Delsarte–Yudin bounds for 118 pure states on ℂP⁷ with the frame potential (1 − r²)⁴

N = 118 pure states of a system with 8 levels act as classical particles. Unit vectors x and y have the distance r = √(1 − |⟨x,y⟩|²). The energy E sums (1 − r²)⁴ over all 6903 pairs, and E₀ is its minimum.

Bounds are rounded outwards (lower ones down, upper ones up). Gaps come from the printed bounds.

With t = |⟨x,y⟩|², a pair has f(t) = t⁴. The zonal polynomials of ℂP⁷ are P₁ = (8t − 1)/7, P₂ = (45t² − 18t + 1)/28, P₃ = (220t³ − 165t² + 30t − 1)/84, P₄ = (1001t⁴ − 1144t³ + 396t² − 44t + 1)/210, … By the addition theorem, each structure factor S_k = 1 + (1/59) Σ_pairs P_k(t) is a sum of squares. For h = Σ c_k P_k,
E = 6962 c₀ − 59 h(1) + Σ_pairs (f − h) + 59 Σ_(k≥1) c_k S_k,
so E₀ ≥ 6962 c₀ − 59 h(1) if h ≤ f and c₁, c₂, … ≥ 0.

Where should h touch f? The uniform moments are ⟨t^j⟩ = 1/8, 1/36, 1/120, … If S₁ to S_m vanished, a particle's 117 partners would have Σ t^j = 118⟨t^j⟩ − 1 = 55/4, 41/18, −1/60, … up to j = m. Rule m, the Gauss or Radau quadrature for these sums, puts w partners at each root t of a polynomial. As f's derivatives are nonnegative, its Hermite interpolant there is an h ≤ f. Each has c_k ≥ 0, and proves E₀ ≥ 59 Σ w f. The last column is the rule's own 1 + Σ w P_(m+1)(t), which no real configuration can make negative. All entries are calculated from the unrounded t and w.
m | polynomial | t (w) | f(t) | lower bound | S_(m+1)
1 | 468t − 55 | 0.118 (117) | 0.0001908 | 1.31 | −1.1
2 | t(495t − 82) | 0 (34), 0.166 (83) | 0, 0.0007531 | 3.687 | 1.0
At m = 3, 1215t² + 522t − 85 has a root outside (0, 1). Rule 2 has S₄ = 1.2, S₅ = 0.83, S₆ = 1.1, S₇ = 0.97, S₈ = 1.0, and nothing negative up to k = 14, so by duality those degrees add nothing.

For an explicit h of degree 2, round the nodes to 0, 0.15, 0.15 (doubled where h is tangent). Calculated unrounded and shown to 6 decimals, f's divided differences are
order 0: 0, 0.000506, 0.000506
order 1: 0.003375, 0.0135
order 2: 0.0675
h = 0.003375t + 0.0675t(t − 0.15)
= −0.00675t + 0.0675t²
= 0.001031 + 0.017719 P₁ + 0.042 P₂.
Here f − h = t(t − 0.15)² f⁽³⁾(ξ)/6 ≥ 0, h(1) = 0.06075 and E₀ ≥ 3.5.

The best of 295 numerical descents has, numerically, 118 inequivalent sites, with t from 9×10⁻⁷ to 0.256. Its verified energy gives 3.687 ≤ E₀ ≤ 4.669. Relative to the upper bound, the gap is 72% at degree 1 and 21% at 2.

Of the remaining gap of 0.982, Σ (f − h) supplies 92.8% (all shares are uncertified, and from unrounded values). Here the trial's pairs are assigned to the relaxed optimum's nearest shell in t:
r | partners, relaxed | partners, trial | share of gap
0.913 | 83.0 | 73.86 | 53.8%
1.000 | 34.0 | 43.14 | 39.0%
The S_k supply 7.2%. Forbidding P_k at degree 2 adds the last column to the relative gap. A 0 means zero within the solvers' tolerance.
k | c_k | relaxed S_k | trial S_k | share of gap | loss
1 | 0.0209 | 0 | 0.0016 | 0.2% | 79%
2 | 0.0512 | 0 | 0.023 | 7.0% | 51%